Band bottom of a hexagonal array of quantum dots with space group P6₅

A particle in the infinite continuum has H = −∇²/(4π²) + V. The cell is spanned by two unit vectors 120° apart and a perpendicular one of length 1.6. With centres in fractional coordinates, V = −8 in balls of radius 0.17 centred at (0.2, 2/3, 0), (1/3, 8/15, 2/3), (7/15, 0.8, 1/3), (8/15, 0.2, 5/6), (2/3, 7/15, 1/6) and (0.8, 1/3, 1/2); and V = 0 elsewhere. Bound its least energy E₀.

Bounds are rounded outwards (lower ones down, upper ones up), and each term in a sum's upper bound is rounded up. Percentage widths come from the printed numbers.

The balls fill f = 6×(4π/3)×0.17³/(1.6×√3/2) ≈ 0.08911 of the cell. So ⟨V⟩ ≈ −0.713, its variance is σ² ≈ 5.195, and −8 ≤ E₀ ≤ −0.71. Wave vectors are listed in the reciprocal basis, so exp(2πi G·r) is periodic for integers G = (h, j, l), and |G|² = (4/3)[h² + hj + j² + (75/256)l²]. The ground state is periodic, and every wave but the constant has kinetic energy t = |G|² ≥ 0.390625. Temple's bound fails, since 0.390625 − 8 doesn't exceed ⟨V⟩. Capping all those t at 0.390625 lowers H to 0.390625 + V minus 0.390625 times the projector on the constant. So E is a lower bound if 0.390625 + V − E is positive, with harmonic mean at least 0.390625. At E = −7.65 that mean is 1/(0.08911/0.040625 + 0.91089/8.040625) ≈ 0.434.

The Fourier coefficients are V(G) = V f F S, where F = 3(sin x − x cos x)/x³ at x = 2π|G| × radius, and S is the mean of exp(−2πi G·r) over the centres. Let w sum |V(G)|² over a set of equivalent G, so that by Parseval the w total σ². Among the first shells, it vanishes for (0, 0, 1), (0, 0, 2) and (0, 0, 3). Off the constant, H ≥ t − 8, so by the Schur complement any E below −7.609375 with Σ w/(t − 8 − E) ≤ ⟨V⟩ − E is a lower bound. Try E = −7.61, with F and w calculated from unrounded values:

G | count | t | x | F | S | w | w/(t − 0.39) ≤
(1, 0, 0) | 6 | 4/3 | 1.23 | 0.856 | −0.390 | 0.3393 | 0.360
(1, 0, 1) | 12 | 331/192 | 1.40 | 0.817 | 0.190 − 0.138i | 0.2243 | 0.169
(1, 0, 2) | 12 | 139/48 | 1.82 | 0.706 | 0.349 − 0.138i | 0.4293 | 0.172
(1, 1, 0) | 6 | 4 | 2.14 | 0.612 | 0.411 | 0.193 | 0.054
(1, 1, 1) | 12 | 281/64 | 2.24 | 0.581 | −0.502 + 0.290i | 0.6903 | 0.173

The remaining 3.32, or 64% of σ², has t ≥ 931/192 and adds at most 0.745. The total, 1.673, is under ⟨V⟩ − E ≥ 6.897, so E₀ ≥ −7.61, which beats −7.65.

In real space, cut out a ball of radius 0.268 around each dot, with a free (Neumann) wall, which can only lower the energy. These don't overlap, and H ≥ 0 between them. At E = −3.86 the radial solution sin(qr)/r has q ≈ 12.784, no node, and u′/u ≈ −14.68 at r = 0.17. The outer solution, with decay rate 12.345 and no slope at the wall, has the lower value −14.71 there. Joined, they make a positive u with Hu ≥ Eu, so E₀ ≥ −3.86, which is better than −7.61.

Now keep all waves below t = Λ, and write [g] for a function's matrix in them. Schur's bound subtracts ([V²] − [V]²)/(Λ − 8 − E) from [V]. Capping the kinetic energy at Λ replaces [V] by [1/(Λ + V − E)]⁻¹ − Λ + E, since a positive g is at least [1/g]⁻¹. Either way, E is a lower bound if t plus that matrix has no eigenvalue below E.

waves | Λ | Ritz (upper) | Schur | capped | width/(⟨V⟩ − E₀) | time
1 | 0.391 | −0.71 | −8.30 | −7.65 | 252% | 5 ms
23 | 2.90 | −1.04 | −7.24 | −5.63 | 167% | 11 ms
43 | 4.39 | −1.57 | −6.58 | −4.80 | 117% | 20 ms
135 | 8.85 | −2.94 | −4.83 | −3.94 | 36% | 85 ms
391 | 52/3 | −3.43 | −3.74 | −3.65 | 8.0% | 0.7 s
989 | 31.1 | −3.463 | −3.579 | −3.561 | 3.6% | 11 s

So −3.561 ≤ E₀ ≤ −3.463. The table's percentages take ⟨V⟩ − E₀ as 2.75. From 135 waves on, the width falls about as Λ^−1.8. The Ritz state has kinetic energy 2.7, and 77% of its weight in the balls, which fill 8.9%.

Second-order perturbation theory has Σw/t ≈ 0.254 + 0.130 + 0.148 + 0.048 + 0.157, plus at most 0.685. Its energy, in [−2.14, −1.45], is provably too high.

At other strengths:

V scaled by | ⟨V⟩ | capped, one wave | E₀ from 391 waves
−1 | 0.71 | 0.03 | [0.260, 0.279]
0.25 | −0.18 | −1.66 | [−0.284, −0.275]
1 | −0.71 | −7.65 | [−3.65, −3.43]
4 | −2.85 | −31.65 | [−26.4, −25.0]